A two-dimensional donor in a disc with a harmonic potential: local-energy bounds

In effective atomic units, H = −½∇² − 2/r + 8r² acts in the 2D continuum region r < 1, with ψ = 0 at r = 1. States go as e^(imφ). Bound E, the second level with m = −1, from both sides. Levels are counted within that sector.

Bounds, including intermediate ones, are rounded outwards (lower ones down, upper ones up). Gaps and shortfalls come from the printed numbers.

The term 8r² is at least 0. Removing the wall at r = 1 lowers every level, to the Coulomb level n = 1 + 3/2 = 5/2, so E ≥ −2²/(2·2.5²) = −0.3200. A share 0.19 of the kinetic energy holds −2/r above its level n = 3/2, −(8/9)/0.19. The other 0.81 sees the empty cavity, whose second level exceeds 24.6, so E ≥ 0.81·24.6 − (8/9)/0.19 ≥ 15.24. The tangent 2/r ≤ (7/32)/r² + 32/7 turns the empty cavity's Bessel order 1 into 3/4. That function's second positive zero exceeds 6.652, so E ≥ 6.652²/2 − 32/7 ≥ 17.55.

Put r = x and write the radial function as r f(x). On 0 < x < 1,
  Hf = [−x f″ − 3f′ − (4 − 16x³)f]/(2x).
The boundary condition is f(1) = 0. Any such f with one simple node and a bounded local energy e = Hf/f is the second eigenfunction of H − e, with eigenvalue 0, so E lies between the extremes of e. The node is put at x = 1/2. For e to stay finite, f needs f′(0) = −(4/3)f(0) (the cusp), f″(1) = −3f′(1) and f″(1/2) = −6f′(1/2).

The simplest choice is f = 159 − 212x − 1107x² + 2684x³ − 2052x⁴ + 528x⁵ = (1 − x)(1 − 2x)(159 + 265x − 630x² + 264x³). Then e = (4852 − 3360x + 744x² + 2120x³ − 5040x⁴ + 2112x⁵)/(159 + 265x − 630x² + 264x³), which is least near x = 0.45 and greatest at x = 0, so 20.1 ≤ E ≤ 4852/159.

Degree 7 allows:
  f = (1 − x)(1 − 2x)(27 + 45x − 48x² − 116x³ + 146x⁴ − 44x⁵) = 27 − 36x − 129x² + 118x³ + 398x⁴ − 714x⁵ + 424x⁶ − 88x⁷,
  f′ = −36 − 258x + 354x² + 1592x³ − 3570x⁴ + 2544x⁵ − 616x⁶,
  f″ = −258 + 708x + 4776x² − 14280x³ + 12720x⁴ − 3696x⁵,
  2x·Hf = 1176x − 1254x² − 9592x³ + 22822x⁴ − 19560x⁵ + 5736x⁶ + 6720x⁷ − 11424x⁸ + 6784x⁹ − 1408x¹⁰,
  e = (588 + 1137x − 2561x² + 1454x³ − 296x⁴ − 928x⁵ + 1168x⁶ − 352x⁷)/(27 + 45x − 48x² − 116x³ + 146x⁴ − 44x⁵).
Expand both polynomials in x^j(1 − x)^(7 − j):
j | numerator | denominator | ratio
0 | 588 | 27 | 21.78
1 | 5253 | 234 | 22.45
2 | 16609 | 789 | 21.05
3 | 26284 | 1264 | 20.79
4 | 23230 | 1047 | 22.19
5 | 10701 | 460 | 23.26
6 | 2373 | 105 | 22.60
7 | 210 | 10 | 21.00
The denominators are positive, so f has no other zero and e is a weighted mean of the ratios. Rows 3 and 5, rounded outwards, prove 20.79 ≤ E ≤ 23.27. Subdivision sharpens that to 21.00 ≤ E ≤ 22.45, with e least at x = 1.

The next level in the sector is Δ ≈ 26.5 higher. Polynomials that share a numerical solution's node, near x = 0.4964, are fitted to flatten e about its energy. Checked exactly, they give:
degree | lower | upper | gap/Δ | seconds
7 | 21.71 | 22.22 | 0.019 | 0.01
9 | 21.951 | 21.974 | 8.7e-4 | 0.02
11 | 21.9616 | 21.9632 | 6.0e-5 | 0.03
13 | 21.962348 | 21.962416 | 2.6e-6 | 0.04
16 | 21.96238069 | 21.96238094 | 9.4e-9 | 0.08

At E ≈ 21.96 the eigenfunction's series begins 1 − 1.33x − 4.82x² + 5.19x³ + 8.63x⁴ − 8.11x⁵, and f/27 begins 1 − 1.33x − 4.78x² + 4.37x³ + 14.7x⁴ − 26.4x⁵. The printed f of degree 7 has ⟨r⟩ ≈ 0.5239, against 0.5266 for the eigenfunction (both uncertified). Its bounds are 0.055 Δ apart, while its mean energy is only 9.5e-5 Δ below E (from unrounded values). With the node held at 1/2, the fit of degree 16 gives only 21.46 ≤ E ≤ 22.39, a gap of 0.035 Δ. The comparison bounds fall short of the best upper bound by 0.84 Δ (free atom), 0.25 Δ (shared kinetic energy) and 0.17 Δ (inverse-square tangent).

Local-energy bounds on the lowest level at four values of m:
m | lower | upper
0 | −7.321 | −7.320
1 | 5.298 | 5.299
2 | 12.740 | 12.741
3 | 20.767 | 20.768
So E lies above the lowest levels of m = 0, 1, 2 and 3.